H in a trap and in an electric field of 0.2: a two-sided bound from Temple's inequality, and the terms that raise the lower bound

An electron moves at distance r from a nucleus of charge 1 fixed at the origin. A harmonic trap of frequency 0.4 is centred on the origin. An electric field of 0.2 is parallel to z. E is the ground-state energy. In atomic units
  H = −∇²/2 + V, with V = −1/r + z/5 + 2r²/25.
The task is to bound E from both sides, without a basis set. Proved bounds are rounded outwards at each step, starting from unrounded values. The window and the final percentages come from the printed energies, and a number after “at most” is rounded up.

The configurations are |z| ≤ r. The lowest state is unique and has no nodes, so it is a function of r and z. With Δ = ∇²,
  |∇r|² = 1, |∇z|² = 1, ∇r·∇z = z/r, Δr = 2/r, Δz = 0.

Let E₁ be the next level among states of this form, or the start of their continuum if there is none. On these states (H − E)(H − E₁) ≥ 0, as no level lies between. For a trial state with mean ⟨H⟩ < E₁ and variance σ² = ⟨H²⟩ − ⟨H⟩², that gives
  ⟨H⟩ − σ²/(E₁ − ⟨H⟩) ≤ E ≤ ⟨H⟩ (Temple's inequality).
E₁ may be replaced by a proved lower bound that is still above ⟨H⟩, but not by a variational estimate, which is too high. So first bound E₁ from below.

Share the kinetic energy between K = −κ∇²/2 − 1/r and L = −η²∇²/2 + z/5 + 2r²/25, with κ + η² = 1.
Take K first. This is hydrogen-like, with levels −1/(2κn²), and among all states with this angular momentum about the axis there is one with n = 1 below those with n = 2. So its two lowest levels are at least K₀ = −1/(2κ) and K₁ = −1/(8κ).
Now take L. This is an oscillator with frequencies 0.4η across the axis and 0.4η along it, whose potential is lowest at −0.125. So its two lowest levels are at least L₀ = 0.6η − 0.125 and L₁ = η − 0.125.
By Weyl's inequality, E₁ is at least K₁ + L₀ and at least K₀ + L₁. Scan η from 0 to 0.95 in steps of 0.05. Some of the results, including the best, are:
  η | K₁ + L₀ | K₀ + L₁
  0 | −0.250 | −0.625
  0.3 | −0.083 | −0.375
  0.6 | 0.039 | −0.307
  0.9 | −0.243 | −1.857
  0.7 | 0.049 | −0.406
The best is η = 0.7, which proves E₁ ≥ 0.049.

So use E₁ ≥ 0.049. Now take ψ = P exp(−S). For any function g,
  H(g exp(−S)) = (Wg + ∇S·∇g − Δg/2) exp(−S), with W = V + ΔS/2 − |∇S|²/2.
The variance is the mean square of Hψ/ψ − ⟨H⟩, the deviation of the local energy. Each round shows how much of it lies in a few regions, but chooses its term by scanning a fixed list of 15 terms for P and 3 for S, with S limited to three terms in all. A constant in a denominator is tried at two values, and the better is used. Terms are ranked by the lower bound that they give. The best term, one of the next four, the one with the lowest ⟨H⟩ and a few drawn at random are shortlisted and optimized more thoroughly, and the best of them is kept. A large variational calculation, which is no part of the proof, is done first to set the regions and the constants, to measure gains and to judge when to stop.
The tables below are only computed. Those of the shortlists use unrounded values, and leave out near-ties with the best. For each state that is kept, P is optimized again after S is rounded, and ⟨H⟩ and σ² are enclosed by quadrature with rigorous error bounds.

Start with S = 1.14r and P = 1. The local energy is
  W = 0.14/r − 0.6498 + 0.2z + 0.08r²,
so its mean and variance follow from those of its terms, which are shown rounded:
  term | mean | covariances with the terms so far
  1/r | 1.1400 | 1.300
  z | 0.00000 | 0.000, 0.7695
  r² | 2.3084 | −1.316, 0.000, 7.993
Then ⟨H⟩ ≈ −0.3055 and σ² ≤ 0.0780. Temple's correction is at most 0.0780/0.354 ≤ 0.221, which proves −0.527 ≤ E ≤ −0.305.

Round 1. Of four regions, which may overlap, those with the most variance are:
  region | probability | share of σ² | mean deviation there
  r < 0.4 | 6% | 17% | 0.23
  r > 2.5 | 8% | 47% | 0.49
  z > 0.8 | 15% | 46% | 0.34
With S = αr, some shortlisted terms for P have these values of ∇S·∇g − Δg/2:
  g = r: α − 1/r
  g = z²/(3 + r): −1/(3 + r) + 2αz²/(r(3 + r)) + 3z²/(r(3 + r)²) − αz²/(3 + r)² − z²/(3 + r)³
  g = z²: 2αz²/r − 1
  g = z: αz/r
With all the parameters optimized again for each shortlisted term:
  term | its coefficient | ⟨H⟩ | σ² | lower bound
  r in P | 0.68 | −0.3263 | 0.0319 | −0.411
  z²/(3 + r) in P | −0.34 | −0.3060 | 0.0653 | −0.490
  r² in S | 0.12 | −0.3288 | 0.0236 | −0.391
  z² in P | −0.055 | −0.3091 | 0.0611 | −0.480
  z in P | −0.23 | −0.3344 | 0.0402 | −0.439
Keep r² in S, although z in P gives a lower ⟨H⟩. Rounded, S = 0.98r + 0.11r² and P = 1.
Then ⟨H⟩ ≈ −0.32911 and σ² ≤ 0.0236. Temple's correction is at most 0.0236/0.378 ≤ 0.0625, which proves −0.3917 ≤ E ≤ −0.3291.

Round 2. Of four regions, which may overlap, those with the most variance are:
  region | probability | share of σ² | mean deviation there
  r > 2.5 | 3% | 14% | 0.02
  z < −1.5 | 3% | 18% | −0.40
  z > 0.8 | 13% | 32% | 0.22
With S = αr + βr², some shortlisted terms for P have these values of ∇S·∇g − Δg/2:
  g = z³/r: −3z/r + 3z³/r³ + 2αz³/r² + 4βz³/r
  g = r²: −3 + 2αr + 4βr²
  g = r²z: −5z + 3αrz + 6βr²z
With all the parameters optimized again for each shortlisted term:
  term | its coefficient | ⟨H⟩ | σ² | lower bound
  1/(2 + r + z) in P | 0.70 | −0.33862 | 0.0168 | −0.3819
  z in S | 0.18 | −0.35544 | 0.00407 | −0.3655
  z³/r in P | −0.040 | −0.33730 | 0.0188 | −0.3860
  r² in P | 0.11 | −0.32879 | 0.0227 | −0.3888
  r²z in P | −0.014 | −0.33835 | 0.0184 | −0.3858
Keep z in S. Rounded, S = 0.98r + 0.1r² + 0.18z and P = 1.
Then ⟨H⟩ ≈ −0.35523 and σ² ≤ 0.00417. Temple's correction is at most 0.00417/0.404 ≤ 0.0104, which proves −0.3657 ≤ E ≤ −0.3552.

Round 3. Of four regions, which may overlap, those with the most variance are:
  region | probability | share of σ² | mean deviation there
  r > 2.5 | 4% | 24% | within ±0.005
  z < −1.5 | 5% | 25% | −0.13
  z > 0.8 | 8% | 21% | 0.07
With S = αr + βr² + γz, some shortlisted terms for P have these values of ∇S·∇g − Δg/2:
  g = r²z: −5z + 3αrz + γr² + 2γz² + 6βr²z
  g = z³/r: −3z/r + 3z³/r³ + 2αz³/r² + 3γz²/r − γz⁴/r³ + 4βz³/r
  g = rz: −2z/r + 2αz + γr + γz²/r + 4βrz
  g = z³: −3z + 3αz³/r + 3γz² + 6βz³
  g = r²: −3 + 2αr + 2γz + 4βr²
With all the parameters optimized again for each shortlisted term:
  term | its coefficient | ⟨H⟩ | σ² | lower bound
  r²z in P | −0.010 | −0.357067 | 0.00256 | −0.36337
  z³/r in P | −0.023 | −0.356601 | 0.00308 | −0.36420
  rz in P | −0.049 | −0.357923 | 0.00114 | −0.36073
  z³ in P | −0.0099 | −0.356613 | 0.00311 | −0.36427
  r² in P | 0.099 | −0.355405 | 0.00332 | −0.36362
Keep rz in P. Rounded, S = 0.98r + 0.097r² + 0.15z and P = 1 − 0.05rz.
Then ⟨H⟩ ≈ −0.357886 and σ² ≤ 0.00117. Temple's correction is at most 0.00117/0.406 ≤ 0.00289, which proves −0.36078 ≤ E ≤ −0.35788.

Round 4. Of four regions, which may overlap, those with the most variance are:
  region | probability | share of σ² | mean deviation there
  r < 0.4 | 6% | 16% | 0.026
  r > 2.5 | 5% | 40% | 0.053
  z < −1.5 | 7% | 31% | −0.014
With S = αr + βr² + γz, some shortlisted terms for P have these values of ∇S·∇g − Δg/2:
  g = 1/(5 + r²): 3/(5 + r²)² − 2αr/(5 + r²)² − 2γz/(5 + r²)² − 4βr²/(5 + r²)² − 4r²/(5 + r²)³
  g = r²z²: −r² − 7z² + 4αrz² + 2γr²z + 2γz³ + 8βr²z²
With all the parameters optimized again for each shortlisted term:
  term | its coefficient | ⟨H⟩ | σ² | lower bound
  r² in P | 0.076 | −0.358231 | 3.06×10⁻⁴ | −0.35898
  1/(5 + r²) in P | −1.1 | −0.358322 | 2.44×10⁻⁴ | −0.35892
  z³ in P | 0.0037 | −0.357923 | 0.00110 | −0.36063
  r²z² in P | −0.00066 | −0.357924 | 0.00112 | −0.36067
  z²/(3 + r) in P | 0.064 | −0.358055 | 9.34×10⁻⁴ | −0.36035
  1/(0.5 + r + z) in P | 0.0056 | −0.357976 | 0.00104 | −0.36054
Keep 1/(5 + r²) in P. Rounded, S = r + 0.112r² + 0.15z and P = 1 − 0.045rz − 1.1/(5 + r²).
Then ⟨H⟩ ≈ −0.3583197 and σ² ≤ 2.49×10⁻⁴. Temple's correction is at most 2.49×10⁻⁴/0.407 ≤ 6.12×10⁻⁴, which proves −0.358932 ≤ E ≤ −0.358319.

Round 5. Of four regions, which may overlap, those with the most variance are:
  region | probability | share of σ² | mean deviation there
  r > 2.5 | 4% | 48% | −0.006
  z < −1.5 | 7% | 43% | −0.028
  z > 0.8 | 7% | 20% | −0.002
With S = αr + βr² + γz, some shortlisted terms for P have these values of ∇S·∇g − Δg/2:
  g = z²: −1 + 2αz²/r + 2γz + 4βz²
  g = r³: −6r + 3αr² + 3γrz + 6βr³
  g = z⁴: −6z² + 4αz⁴/r + 4γz³ + 8βz⁴
With all the parameters optimized again for each shortlisted term:
  term | its coefficient | ⟨H⟩ | σ² | lower bound
  z² in P | 0.0089 | −0.3584269 | 1.23×10⁻⁴ | −0.358729
  z²/(3 + r) in P | 0.031 | −0.3584022 | 1.61×10⁻⁴ | −0.358798
  r³ in P | 0.0042 | −0.3583193 | 2.24×10⁻⁴ | −0.358870
  z⁴ in P | 0.0010 | −0.3583854 | 1.80×10⁻⁴ | −0.358827
Keep z² in P. Rounded, S = r + 0.113r² + 0.15z and P = 1 − 0.048rz − 1/(5 + r²) + 0.009z².
Then ⟨H⟩ ≈ −0.3584244 and σ² ≤ 1.27×10⁻⁴. Temple's correction is at most 1.27×10⁻⁴/0.407 ≤ 3.13×10⁻⁴, which proves −0.358738 ≤ E ≤ −0.358424.
Only five rounds were planned, so stop here.

The window is 3.1×10⁻⁴ wide. The large variational calculation gives E ≈ −0.358484 and E₁ ≤ 0.311 (computed). So 81% of the window lies below E, and a better bound on E₁ could cut Temple's correction by at most 40%.